Zero-range trimers of two identical ¹⁷⁴Yb bosons and one ⁶Li atom

Two identical ¹⁷⁴Yb bosons and one ⁶Li atom are at rest in the continuum, with orbital angular momentum L = 0. Units are such that ħ²/2m = 1/29 and 1. The ¹⁷⁴Yb–⁶Li pairs alone have zero-range s-wave forces, which act only while the third particle's wave number q is below Λ = 1. The scattering length is a = −50, −200, −3000, ∞, 1000, 100 or 10. Enclose the trimers' energies E = −B.

Bounds and ranges are rounded outwards (lower ends down, upper ends up), with λ rounded up. Percentage excesses and successive ratios come from the printed bounds.

Counting levels. Below the dimer threshold, the number of levels under −B equals the number of eigenvalues above 1 of the Skorniakov–Ter-Martirosian kernel K(q, q′) on 0 < q < Λ (Birman–Schwinger). With k = ħ²/2m, a pair ij and its spectator l have kinetic energy κp² + νq², where κ = kᵢ + kⱼ and ν = kₗ + kᵢkⱼ/κ, and d(q) is the pair's inverse scattering amplitude. Passing a particle k from a pair κ to a pair κ′ contributes w/(π sin φ) times the Legendre function Q₀(z) = artanh(1/z), where sin φ = k/√(κκ′) and w counts the exchanges:
¹⁷⁴Yb–⁶Li has κ = 30/29 and ν ≈ 0.06782, so d(q) = √(0.06556q² + (29/30)B) − 1/a;
w = 1 and sin φ ≈ 0.9667 give K ≈ 0.3293 Q₀[((30/29)q² + (30/29)q′² + B)/(2qq′)]/√(d(q) d(q′)).
These decimals are rounded, and everything is calculated from the unrounded κ, ν and sin φ.

Scale invariance. At B = 1/a = 0 and without the cut-off, K multiplies q^(is − 1/2) by 2w sinh(φs)/[s sin 2φ cosh(πs/2)]. At s = 0 and φ ≈ 1.3119 this becomes 2wφ/sin 2φ, which is at most λ = 5.301. It falls to 1 at s₀ ∈ [2.24890, 2.24891], so when every a is infinite there is an Efimov tower, with energy ratios tending to exp(2π/s₀) ≈ 16.34. Since Q₀ is positive and falls as B grows, Schur's test rules out levels below −B if d(q) ≥ λq√(ν/κ) for all q < Λ. Take a = −200. The worst q is Λ, so B ≤ κ(λΛ√(ν/κ) + 1/a)² − νΛ² ≤ 1.83.

Sharper tests. A trace of K² or K⁴ below 1 also excludes levels. For two-sided bounds, K is interpolated at n Gauss points on each of about 8 panels (more at shallower depths). Analyticity bounds the error in the Hilbert–Schmidt norm by a δ ∝ 3⁻ⁿ, and no eigenvalue moves by more. For the lowest level:
test | B ≥ | B ≤ | its excess over the best lower bound | time
Schur's test | – | 1.83 | 2903% | <0.01 s
tr K² < 1 | – | 0.063068 | 3.5% | 0.08 s
tr K⁴ < 1 | – | 0.060974 | 0.067% | 0.07 s
n = 7, δ ≈ 0.074 | 0.050 | 0.074 | 21% | 0.1 s
n = 10, δ ≈ 0.0027 | 0.0605 | 0.0614 | 0.77% | 0.1 s
n = 14, δ ≈ 3.4×10⁻⁵ | 0.060928 | 0.060939 | 0.0094% | 0.1 s
n = 19, δ ≈ 1.4×10⁻⁷ | 0.06093326 | 0.06093337 | 0.00018% | 0.1 s
At that level K's largest eigenvalues in size are about 1.000, 0.186, 0.051, 0.016 and 0.006; all but the 1 are slack in the traces. As the depth below threshold shrinks, the three highest eigenvalues rise (uncertified; the trace runs over all, unrounded):
depth | first | second | third | tr K²
6 | 0.0127 | 3.7×10⁻⁵ | 1.6×10⁻⁷ | 0.0001608
0.6 | 0.1859 | 0.00946 | 0.00073 | 0.03465
0.06 | 1.008 | 0.1890 | 0.0520 | 1.055
0.006 | 2.248 | 0.7302 | 0.3079 | 5.712
0.0006 | 3.090 | 1.352 | 0.6775 | 12.07
6×10⁻⁶ | 3.585 | 1.990 | 1.174 | 19.30
6×10⁻⁸ | 3.606 | 2.039 | 1.233 | 20.08

The spectrum, with n = 19 (14 for the last column) and up to five levels. Depths are measured from the threshold.
a | threshold B | depths of the levels | any other is shallower than
−50 | 0 | [0.05515, 0.05516]; [0.001106, 0.001107] | 7×10⁻¹³
−200 | 0 | [0.06093, 0.06094]; [0.002287, 0.002288]; [5.897×10⁻⁵, 5.898×10⁻⁵] | 7×10⁻¹³
−3000 | 0 | [0.06278, 0.06279]; [0.002721, 0.002723]; [0.0001569, 0.0001570]; [8.053×10⁻⁶, 8.055×10⁻⁶]; [1.848×10⁻⁷, 1.849×10⁻⁷] | –
∞ | 0 | [0.062917, 0.062918]; [0.0027542, 0.0027543]; [0.00016537, 0.00016539]; [1.0106×10⁻⁵, 1.0108×10⁻⁵]; [6.1828×10⁻⁷, 6.1836×10⁻⁷] | –
1000 | 1.034×10⁻⁶ | [0.06331, 0.06332]; [0.002850, 0.002851]; [0.0001907, 0.0001908]; [1.641×10⁻⁵, 1.642×10⁻⁵]; [2.075×10⁻⁶, 2.076×10⁻⁶] | –
100 | 0.0001034 | [0.06686, 0.06687]; [0.003693, 0.003694]; [0.0004016, 0.0004017]; [5.863×10⁻⁵, 5.864×10⁻⁵]; [4.512×10⁻⁶, 4.513×10⁻⁶] | –
10 | 0.01034 | [0.09857, 0.09858]; [0.009425, 0.009426]; [0.0009537, 0.0009538] | 1×10⁻⁶
At a = ∞ successive ratios lie in [22.84, 22.85], [16.65, 16.66], [16.36, 16.37] and [16.34, 16.35], against the limit of about 16.34. At a = −50, −200 and −3000 the trimer is Borromean, as no pair binds.